A dilute three-dimensional Bose gas with two repulsive steps

Spinless bosons fill space, with ħ = mass = 1 and a pair potential v(r) that is 9 up to r = 0.8, 1 up to r = 1 and 0 beyond. We bound the ground-state energy per particle, e, in the thermodynamic limit, at the densities n = 0.0005, n = 10⁻⁷, n = 10⁻⁹ and n = 5×10⁻¹⁶.

Bounds on e are rounded outwards (lower ones down, upper ones up), and the gaps between them come from the printed numbers. Each k² is rounded down.

Solve ∇²f = vf outwards, with sinh(κr)/r and cosh(κr)/r, κ = √v: κ = 3 gives f′/f = 1.800 at r = 0.8 and κ = 1 gives f′/f = 1.027 at r = 1. Matching 1 − a/r gives the scattering length a = 1.027/2.027 = 0.5067. Energies marked * are in units of the dilute limit, 2πna. The mean field would give e* ≤ 3.353.

Dyson's lemma. If −∇²f + vf = k²f has f > 0 and f′ ≥ 0 up to R, then integrating along rays in the other particles' Voronoi cells gives H ≥ k²X/2, where X counts the particles with a neighbour within R. The others form a packing, so their share is at most √2/(nR³) (Hales), and e ≥ k²(1 − share)/2.

From above, take such an f with f′(b) just above 0, scaled to 1 from b on. Its product over pairs has e = (n/2)∫g(v − ½∇²ln f) (Jackson–Feenberg). The bracket is nonnegative, and as f ≤ 1 the pair distribution obeys g ≤ f²/(1 − h)², with h = n∫(1 − f²). So e ≤ e₂/(1 − h)², where e₂ = (n/2)∫(f′² + vf²).

Quantity | n = 0.0005 | n = 10⁻⁷ | n = 10⁻⁹ | n = 5×10⁻¹⁶
na³ | 0.0000650 | 1.30×10⁻⁸ | 1.30×10⁻¹⁰ | 6.50×10⁻¹⁷
R | 17 | 310 | 1300 | 190000
k² | 0.000326 | 5.11×10⁻⁸ | 6.92×10⁻¹⁰ | 2.21×10⁻¹⁶
packed share | 0.576 | 0.475 | 0.6437 | 0.4124
e* ≥ | 0.0434 | 0.0421 | 0.0387 | 0.0407
b | 6 | 100 | 500 | 60000
h | 0.0239 | 0.00128 | 0.000320 | 2.29×10⁻⁶
e₂* | 1.1109 | 1.0061 | 1.0012 | 1.0000
e* ≤ | 1.1660 | 1.0087 | 1.0019 | 1.0001

Cells (Lieb–Yngvason). In Neumann cells of side ℓ, keep a share η of the kinetic energy, with gap Δ = ηπ²/(2ℓ²), and turn the rest into UX, with U = (1 − η)k²/2. In the constant state |0⟩ of p particles, let q be the chance that a pair is within R, and q₀ ≤ 1 its value without walls. Then ⟨X⟩ ≥ x = p(q/q₀)(1 − (1 − q₀)^(p−1)), and counting pairs gives ⟨X²⟩/⟨X⟩ ≤ w = min(p, p(p − 1)q[2 + (p − 2)(4q₀ + (p − 3)q)]/x). Since X ≥ X|0⟩⟨0|X/⟨X⟩, the cell's energy Eₚ is at least the smaller root of E² − (Δ + Uw)E + ΔUx, and E₁ = 0. If Eₚ ≥ μp − c up to a p at which Eₚ ≥ μp, superadditivity extends that to all p, and e ≥ μ − c/(nℓ³). The tables show a few p, and their x, w and Eₚ* use unrounded inputs.

n = 0.0005: ℓ = 16, R = 6.7, k² = 0.00582 and η = 0.43 give Δ* = 5.21, U* = 1.04 and q = 0.1824. Take μ* = 0.2758.
p | 2 | 4 | 6
x | 0.3648 | 1.584 | 2.991
w | 2.000 | 4.000 | 6.000
Eₚ* | 0.2824 | 1.030 | 1.656
Eₚ* − μ*p | −0.2692 | −0.0732 | 0.0012
The worst of all p ≤ 6 is p = 1, so e* ≥ 0.2758 − 0.2758/2.048, which certifies 0.141.

n = 10⁻⁷: ℓ = 340, R = 85, k² = 0.0000025 and η = 0.22 give Δ* = 29.5, U* = 3.06 and q = 0.04856. Take μ* = 0.6220.
p | 2 | 3 | 10 | 17
x | 0.09713 | 0.2818 | 3.385 | 8.343
w | 2.000 | 2.338 | 8.798 | 17.00
Eₚ* | 0.2481 | 0.7083 | 6.072 | 10.63
Eₚ* − μ*p | −0.9959 | −1.1577 | −0.148 | 0.056
The worst of all p ≤ 17 is p = 3, so e* ≥ 0.6220 − 1.1577/3.9304, which certifies 0.327.

n = 10⁻⁹: ℓ = 2100, R = 320, k² = 4.65×10⁻⁸ and η = 0.19 give Δ* = 66.8, U* = 5.92 and q = 0.01241. Take μ* = 0.8890.
p | 2 | 4 | 9 | 17 | 25
x | 0.02482 | 0.1467 | 0.8485 | 3.025 | 6.305
w | 2.000 | 2.175 | 3.092 | 6.132 | 11.39
Eₚ* | 0.1249 | 0.7345 | 4.142 | 13.32 | 22.26
Eₚ* − μ*p | −1.6531 | −2.8215 | −3.859 | −1.793 | 0.035
The worst of all p ≤ 25 is p = 9, so e* ≥ 0.8890 − 3.859/9.261, which certifies 0.472.

n = 5×10⁻¹⁶: ℓ = 470000, R = 29000, k² = 6.23×10⁻¹⁴ and η = 0.057 give Δ* = 800, U* = 18.5 and q = 0.0009171. Take μ* = 1.577.
p | 2 | 26 | 52 | 122 | 191
x | 0.001834 | 0.5891 | 2.373 | 12.77 | 30.37
w | 2.000 | 2.632 | 4.554 | 16.51 | 38.72
Eₚ* | 0.03236 | 10.38 | 41.59 | 211.0 | 403.6
Eₚ* − μ*p | −3.12164 | −30.622 | −40.414 | 18.606 | 102.393
The worst of all p ≤ 191 is p = 52, so e* ≥ 1.577 − 40.414/51.9115, which certifies 0.798.

Result | n = 0.0005 | n = 10⁻⁷ | n = 10⁻⁹ | n = 5×10⁻¹⁶
e* ≥, cells reoptimized for Temple's Ux(Δ − Uw)/(Δ − Ux) | 0.110 | 0.296 | 0.448 | 0.796
best gap/upper bound | 88% | 68% | 53% | 20%